Heat-bath dynamics of the paths of a 3-state Markov chain

A doubly infinite sequence of the letters a, b, c is a stationary Markov chain, whose transition matrix is [[3,2,1], [2,1,3], [1,3,2]]/6. At rate 1 each site is redrawn given all the others. Bound the generator's gap Δ in equilibrium.

All bounds are rounded outwards (lower ones down, upper ones up). The percentage width comes from the printed bounds, as does the percentage after “at least”, which is rounded down.

Minus the generator is H = Σhᵢ, with projectors hᵢ = 1 − (conditional average over site i). In each context, with a dot for that site, the odds of a:b:c are
9:4:1 in a·a
6:2:3 in a·b b·a
3:6:2 in a·c c·a
4:1:9 in b·b
2:3:6 in b·c c·b
1:9:4 in c·c

Path coupling gives Δ ≥ κ if a one-site difference between two copies always heals faster, by κ, than it spreads. The difference heals at rate 1, and spreads at the total variation by which it shifts a neighbour's law. When the site beyond is a, b, c, that is:
difference | either side | worst total
a/b | 31/154, 57/154, 4/11 | 57/77
a/c | 57/154, 4/11, 31/154 | 57/77
b/c | 4/11, 31/154, 57/154 | 57/77
So κ = 1 − 57/77 = 20/77.

On 2 free sites (in parentheses) between fixed ones, the slowest blocks of H are
a(aa,ab,ac,ba,bb,bc,ca,cb,cc)b (and 2 more with this spectrum): [[125,−28,−42,−44,0,0,−11,0,0], [−84,196,−42,0,−28,0,0,−42,0], [−84,−28,224,0,0,−84,0,0,−28], [−99,0,0,220,−11,−99,−11,0,0], [0,−84,0,−44,269,−99,0,−42,0], [0,0,−42,−44,−11,125,0,0,−28], [−99,0,0,−44,0,0,269,−42,−84], [0,−84,0,0,−28,0,−28,224,−84], [0,0,−42,0,0,−84,−28,−42,196]]/154, eigenvalues 0, 50/77, 9/11, 13/11, 104/77, …
a(aa,ab,ac,ba,bb,bc,ca,cb,cc)c (and 2 more with this spectrum): [[167,−84,−28,−44,0,0,−11,0,0], [−42,140,−28,0,−28,0,0,−42,0], [−42,−84,238,0,0,−84,0,0,−28], [−99,0,0,236,−42,−84,−11,0,0], [0,−84,0,−28,238,−84,0,−42,0], [0,0,−42,−28,−42,140,0,0,−28], [−99,0,0,−44,0,0,286,−99,−44], [0,−84,0,0,−28,0,−11,167,−44], [0,0,−42,0,0,−84,−11,−99,236]]/154, characteristic polynomial x(x − 2)⁴(1694x² − 3113x + 1311)(1694x² − 3663x + 1861), eigenvalues 0, 0.654, 0.816, 1.18, 1.35, …

A short certificate, checked exactly, is M = {h₁,h₂} + ΣᵢΣ_P aᵢ(P) Pᵢ ≥ 0, where h = ΣP, with one projector P for each context:
context | a₁, a₂ | 1 − Σa
a·a, c·a, c·c | 0.35, 0.35 | 0.3
a·b, b·c | 0.33, 0.37 | 0.3
a·c, b·b | 0.4, 0.3 | 0.3
b·a, c·b | 0.37, 0.33 | 0.3
The anticommutators have total weight 1 at distance 1, as in H², and farther terms commute and have products ≥ 0. So the translates of M add up to at most H² − 0.3H, and Δ ≥ 0.3.

The transfer matrix on a, b, c is [[3,2,1], [2,1,3], [1,3,2]]/6. From (x − 1)(12x² − 1) = 0 its top eigenvalue is 1, with eigenvector (1, 1, 1). So P(aa) = 1/6, P(ab) = 1/9, P(ac) = 1/18, P(ba) = 1/9, P(bb) = 1/18, P(bc) = 1/6, P(ca) = 1/18, P(cb) = 1/6, P(cc) = 1/9.

Upper bounds. A test function Σₓe^(ikx)uₓ gives Δ ≤ f/S, its Dirichlet form over its variance, per site. Below, [w] is 1 where the string w occurs and 0 elsewhere. For u = [a] at k = 0, f sums probability × rate × |change|² over one direction of each move that contributes: a(b→a)a 1/27 × 9/14 × 1; a(b→a)b 1/54 × 6/11 × 1; a(b→a)c 1/18 × 3/11 × 1; a(c→a)a 1/108 × 9/14 × 1; a(c→a)b 1/36 × 6/11 × 1; a(c→a)c 1/54 × 3/11 × 1; b(b→a)a 1/54 × 6/11 × 1; b(b→a)b 1/108 × 2/7 × 1; b(b→a)c 1/36 × 2/11 × 1; b(c→a)a 1/36 × 6/11 × 1; b(c→a)b 1/12 × 2/7 × 1; b(c→a)c 1/18 × 2/11 × 1; c(b→a)a 1/18 × 3/11 × 1; c(b→a)b 1/36 × 2/11 × 1; c(b→a)c 1/12 × 1/14 × 1; c(c→a)a 1/54 × 3/11 × 1; c(c→a)b 1/18 × 2/11 × 1; c(c→a)c 1/27 × 1/14 × 1. S is the Fourier sum of the covariances at all distances. The best few distinct bounds from each length of string, with k the best multiple of π/2 or π/3 for each u:
u | mean | covariance at distance 0, 1, … | k | S | f | Δ ≤
[a] | 1/3 | 2/9, 1/18, 1/54 | 0 | 38/99 | 221/1188 | 221/456
[c] | 1/3 | 2/9, 0, 1/54 | 0 | 26/99 | 221/1188 | 17/24
[aa] | 1/6 | 5/36, 1/18, 1/72 | 0 | 115/396 | 97/462 | 582/805
[bc] | 1/6 | 5/36, −1/36, 1/72 | π | 91/396 | 167/924 | 501/637
[aaa] | 1/12 | 11/144, 5/144, 1/72 | 0 | 97/528 | 221/1232 | 663/679
[bcb] | 1/12 | 11/144, −1/144, 1/72 | π | 203/1584 | 443/3696 | 0.936
Optimizing u on 2, 3, 4, 5 sites (6, 18, 54, 162 parameters, 0.1 s) gives Δ ≤ 0.4620, 0.45902, 0.45894, 0.45893 at k = 0.

Lower bounds. Let εₘ be the least nonzero level of m consecutive terms with the worst fixed boundary. Terms more than 1 apart commute, so their products are ≥ 0, and ‖h‖ ≤ 1. Squaring the block and adding its translates, as Knabe did, then gives Δ ≥ (mεₘ − 1)/(m − 1). Gosset and Mozgunov's weights j(m + 1 − j) on the terms give (35/32)(ε₅ − 1/7) at m = 5. More flexibly, a semidefinite program makes Σᵢⱼhᵢhⱼ/(m − |i − j|) − γΣhᵢ/m + Y⊗1 − 1⊗Y ≥ 0 on the block, where Y acts on the excited states of m − 1 terms, within each class of strings that they connect. Over all translates Y cancels and only distant products are missing, so H² ≥ γH and Δ ≥ γ.
m | largest matrix | εₘ ≥ | that boundary | Knabe | Gosset–Mozgunov | unknowns in Y | γ | seconds
2 | 9 | 50/77 | a…b | 23/77 | 23/77 | 27 | 0.417 | 0.04
3 | 27 | 0.5692 | a…a | 0.3538 | 0.373 | 324 | 0.4535 | 0.1
4 | 81 | 0.5306 | a…b | 0.374 | 0.393 | 3159 | 0.45851 | 6
5 | 243 | 0.5103 | a…a | 0.387 | 0.401 | – | not run | 0.2

What mattered at m = 3. Each version of that inequality is limited by a worst block state (uncertified), whose products at distance 0, 1, … add up to about the best γ, in units of its energy. With Y = 0 it has 25, 50, 25% of its energy on successive terms (averaged over degenerate states), whereas Y forces equal shares.
version | % of its energy in the leading contexts | products by distance | γ
Y = 0 | a·a: 13, b·b: 13, c·c: 13, a·b: 10, the rest: 50 (100% in all before rounding) | 1.000, −0.647, 0.006 | 0.358
no products beyond distance 1 | a·a: 11.3, b·b: 11.3, c·c: 11.3, a·b: 11.0, the rest: 55.1 | 1.000, −0.578 | 0.421
full | a·b: 11, a·c: 11, b·a: 11, b·c: 11, the rest: 56 | 1.000, −0.553, 0.007 | 0.4535

So 0.45851 ≤ Δ ≤ 0.45893, a width of 0.092% of the upper bound. The level ε₅ exceeds Δ by at least 11%.